The magnetization curve of the spin-(½, ½, 2) Heisenberg period-three chain

Each cell n ∈ ℤ has spins aₙ, bₙ and cₙ of lengths ½, ½ and 2 (ħ = 1), and

H = H₀ − h Sᶻ_total, with H₀ = Σₙ [aₙ·bₙ + 0.25 bₙ·cₙ + 0.5 cₙ·aₙ₊₁].

Bound M, the ground state's Sᶻ per cell, for h ≥ 0.

Bounds on energies, M and h are rounded outwards (lower ones down, upper ones up). Widths come from the printed bounds.

Let e(h) be the ground-state energy per cell. At h = 1.8, the translates of

K = 0.75 a₁·b₁ + 0.25 a₂·b₂ + 0.25 b₁·c₁ + 0.5 c₁·a₂ − 0.5 aᶻ₁ − 1.3 aᶻ₂ − 1.5 bᶻ₁ − 0.3 bᶻ₂ − 1.8 cᶻ₁

add up to H. The lowest sectors of K begin at −4.090 for total Sᶻ = 1 (15 states), −4.5426 for 2 (11), −4.510 for 3 (5) and −4.4 for 4 (1). So e(1.8) ≥ −4.5426.

Below, L ≤ e comes in the same way from clusters of up to eight spins, with the best added operator that cancels between translates. These are separate certificates, which are not printed, and L(1.8) = −4.53558 improves on the bound from K. A matrix-product state with ⟨H₀⟩ ≤ ε and magnetization m (both rounded safely) gives e ≤ U = ε − hm, rounded up. Reversing all spins shows that M ≥ 0 for h > 0. A ground state at h is a trial state at h′, so (h′ − h)M ≤ U(h) − L(h′), and the best h′ on each side gives the last column. A cluster certificate proves M = 3 for h > 2.001.

h | ε | m | U | L | proved M
0 | −1.3721 | 0 | −1.3721 | −1.394 | within ±0.64
0.2 | −1.2845 | 1 | −1.4845 | −1.499 | 0.45 to 1.41
0.4 | −1.095 | 1.647 | −1.7538 | −1.766 | 1.27 to 1.91
0.6 | −0.93545 | 2 | −2.13545 | −2.13569 | 1.84 to 2.01
0.8 | −0.93545 | 2 | −2.53545 | −2.53563 | 1.9988 to 2.0002
1 | −0.93545 | 2 | −2.93545 | −2.93559 | 1.99940 to 2.00017
1.2 | −0.93545 | 2 | −3.33545 | −3.33558 | 1.99960 to 2.00022
1.4 | −0.93545 | 2 | −3.73545 | −3.73558 | 1.99970 to 2.00033
1.6 | −0.93545 | 2 | −4.13545 | −4.13558 | 1.99977 to 2.00065
1.8 | −0.93545 | 2 | −4.53545 | −4.53558 | 1.99 to 2.33
2 | 1.00001 | 3 | −4.99999 | −5.00001 | 2.32 to 3
2.2 | 1 | 3 | −5.6 | −5.6 | 3

The trial energy −0.93545 − 2h exceeds L(0.6) by at most 0.00024 and L(1.8) by at most 0.00013, so 2 − 0.00024/(h − 0.6) ≤ M ≤ 2 + 0.00013/(1.8 − h) in between. For 0.9 ≤ h ≤ 1.5, this keeps M within 1.9992 to 2.0005, where 2 is 2/3 of saturation. The trial state at h = 0.6 has, averaged over n, ⟨aᶻₙ⟩ = −0.210, ⟨bᶻₙ⟩ = 0.286, ⟨cᶻₙ⟩ = 1.924, ⟨aₙ·bₙ⟩ = −0.600, ⟨bₙ·cₙ⟩ = 0.473 and ⟨cₙ·aₙ₊₁⟩ = −0.908.

At h = 1.2, the rows 0.6 and 1.8 give (−2.13569 + 3.33545)/0.6 ≤ M ≤ (−3.33545 + 4.53558)/0.6. That interval depends on the cluster (a run of sites in the order a₁, b₁, c₁, a₂, …) as follows.

best of up to three clusters of each length, by the sum of both L | L(0.6) | L(1.8) | M(1.2) | width, as a part of saturation | time
c₁…c₂ | −2.1437 | −4.583 | 1.986 to 2.080 | 3.1% | 0.2 s
c₁…a₃ | −2.1436 | −4.5386 | 1.986 to 2.006 | 0.67% | 0.4 s
a₁…c₂ | −2.1376 | −4.5376 | 1.9964 to 2.0036 | 0.24% | 0.7 s
b₁…b₃ | −2.13587 | −4.53584 | 1.9993 to 2.0007 | 0.047% | 2 s
first table (up to 8 spins) | −2.13569 | −4.53558 | 1.99960 to 2.00022 | 0.021% | 13 s

The rounded table can't prove an exactly flat plateau, but it limits how wide one can be. A state of magnetization M has ⟨H₀⟩ ≥ L + hM for every row of the first table. To be a ground state it must lie at or below every trial energy, which is possible only between the fields listed here for chosen values of M.

M | ⟨H₀⟩ ≥ | lowest h | highest h
0 | −1.394 | 0 | (−1.2845 + 1.394)/1 ≤ 0.11
1 | −1.299 | (−1.299 + 1.3721)/1 ≥ 0.07 | (−1.095 + 1.299)/(1.647 − 1) ≤ 0.32
2 | −0.93558 | (−0.93558 + 1.095)/(2 − 1.647) ≥ 0.45 | (1 + 0.93558)/(3 − 2) ≤ 1.94